Bottom of the lowest band, from local energies, in a face-centred cubic lattice with space group Fd3̄m

A particle in the infinite continuum has H = −∇² + V, where

V = 6 C₁ + C₂
C₁ = sin(x + y) sin z + cos(x − y) cos z
C₂ = cos(3x + y + z) + cos(3x + y − z) + cos(3x − y + z) − cos(3x − y − z) + cyclic

Lengths are in units of a/2π and energies of (2πħ/a)²/2m, for a cube of side a. Reciprocal vectors G = (h, j, l) have integer entries that are all even or all odd, and |G|² = h² + j² + l². Bound the least energy E₀, which is measured from V's mean. “+ cyclic” adds the two images, under x → y → z → x, of all the terms before it in its sum.

Bounds are rounded outwards (lower ones down, upper ones up). Percentages come from the printed numbers.

Term by term V ≥ −(6×2 + 1×12) = −24, and subdividing the cell proves V ≥ v = −12.1. To improve on E₀ ≥ −12.1, write H = (∇ + ∇S)†·(∇ + ∇S) + ε, with S real and periodic. Here ε = V + ∇²S − |∇S|² is the local energy of exp(−S). The first term is nonnegative and annihilates exp(−S), so min ε ≤ E₀ ≤ max ε (Barta).

Build S from C₁ and C₂. Each symmetrized wave C below has −∇²C = tC, so its coefficient in ∇Cᵢ·∇Cⱼ is that in CᵢCⱼ times (tᵢ + tⱼ − t)/2.

wave | t | size at most
C₁ | 3 | 2
C₂ | 11 | 12
C₃ = cos(2x + 2y) − cos(2x − 2y) + cyclic | 8 | 6
C₄ = cos 2x cos 2y cos 2z | 12 | 1
C₅ = cos 4x + cos 4y + cos 4z | 16 | 3
C₆ = cos 4x sin 2y sin 2z + cyclic | 24 | 3
C₇ = cos(4x + 4y) + cos(4x − 4y) + cyclic | 32 | 6
C₈ = sin 4x sin 4y cos 2z + cyclic | 36 | 3
C₉ = sin 6x sin 2y + sin 6x sin 2z + cyclic | 40 | 6
C₁₀ = cos 6x cos 2y cos 2z + cyclic | 44 | 3

C₁² = 1/2 − (1/4) C₃ + (1/2) C₄, so |∇C₁|² = 3/2 + (1/4) C₃ − (3/2) C₄
C₁C₂ = C₃ + 3 C₄ + C₅ + C₆, so ∇C₁·∇C₂ = 3 C₃ + 3 C₄ − C₅ − 5 C₆
C₂² = 6 − 3 C₃ + 12 C₄ − 8 C₆ + 2 C₇ − 4 C₈ − 2 C₉ + 2 C₁₀, so |∇C₂|² = 66 − 21 C₃ + 60 C₄ + 8 C₆ − 10 C₇ + 28 C₈ + 18 C₉ − 22 C₁₀

For S = s₁C₁ + s₂C₂, ε has mean −1.5 s₁² − 66 s₂², and its terms include C₁ times 6 − 3 s₁ and C₂ times 1 − 11 s₂.

The coefficients 2 and 1/11 would make ∇²S cancel V. Tuned for a term-by-term estimate, S = 0.28 C₁ + 0.091 C₂ gives
ε = −0.664146 + 5.16 C₁ − 0.001 C₂ + 0.001421 C₃ − 0.53214 C₄ + 0.05096 C₅ + 0.188552 C₆ + 0.08281 C₇ − 0.231868 C₈ − 0.149058 C₉ + 0.182182 C₁₀.
The waves add up to at most 14.225 in size, so E₀ ≥ −14.89, which is no better than v.

Tuned for the true minimum, S = 0.87 C₁ + 0.08 C₂ gives
ε = −1.55775 + 3.39 C₁ + 0.12 C₂ − 0.472425 C₃ + 0.33375 C₄ + 0.1392 C₅ + 0.6448 C₆ + 0.064 C₇ − 0.1792 C₈ − 0.1152 C₉ + 0.1408 C₁₀.
Subdivision proves −4.82 ≤ ε ≤ 4.2 everywhere.

Since min ε is concave in S, it can be maximized numerically, and then proved by subdivision. The listed waves join S in order of their terms' sizes in the last ε above. The shortfall is measured from the upper end of −3.830 ≤ E₀ ≤ −3.829, which Ritz's method and a Schur complement give in 811 fully symmetric functions (the ground state is positive, so it has that symmetry).

waves in S | rounded coefficients of C₁, C₂ | E₀ ≥ | relative shortfall | time
C₁ and C₂ | 0.87, 0.080 | −4.82 | 26% | 2.4 s
+ C₃, C₆ | 1.1, 0.07 | −4.53 | 18% | 0.5 s
+ C₈, C₉, C₁₀ | 1.2, 0.08 | −4.13 | 7.9% | 0.7 s
+ C₄, C₅, C₇ | 1.1, 0.10 | −4.06 | 6.0% | 0.7 s

Second-order perturbation theory gives −6²×(1/2)/3 − 1²×6/11 ≈ −6.545, which is provably too low, by about 71% of |E₀|.

Scale V by λ, and compare the first row's bound and relative shortfall with those of the Schur complement on the 4 functions of least t, which lowers λV among the rest to a floor proved afresh for each λ. Barta's bounds use the unrounded coefficients.

λ | E₀ at most | floor of λV | rounded coefficients in S | Barta | Schur
0.25 | −0.3761 | −3.01 | 0.37, 0.023 | −0.583 (55%) | −0.3787 (0.69%)
1 | −3.829 | −12.1 | 0.87, 0.080 | −4.82 (26%) | −5.19 (36%)
4 | −27.5 | −48.1 | 1.9, 0.21 | −30.1 (9.5%) | −48.3 (76%)
16 | −149.0 | −193 | 3.8, 0.46 | −152.0 (2.0%) | −230 (54%)

Barta's bound is the higher only at λ = 1, 4 and 16.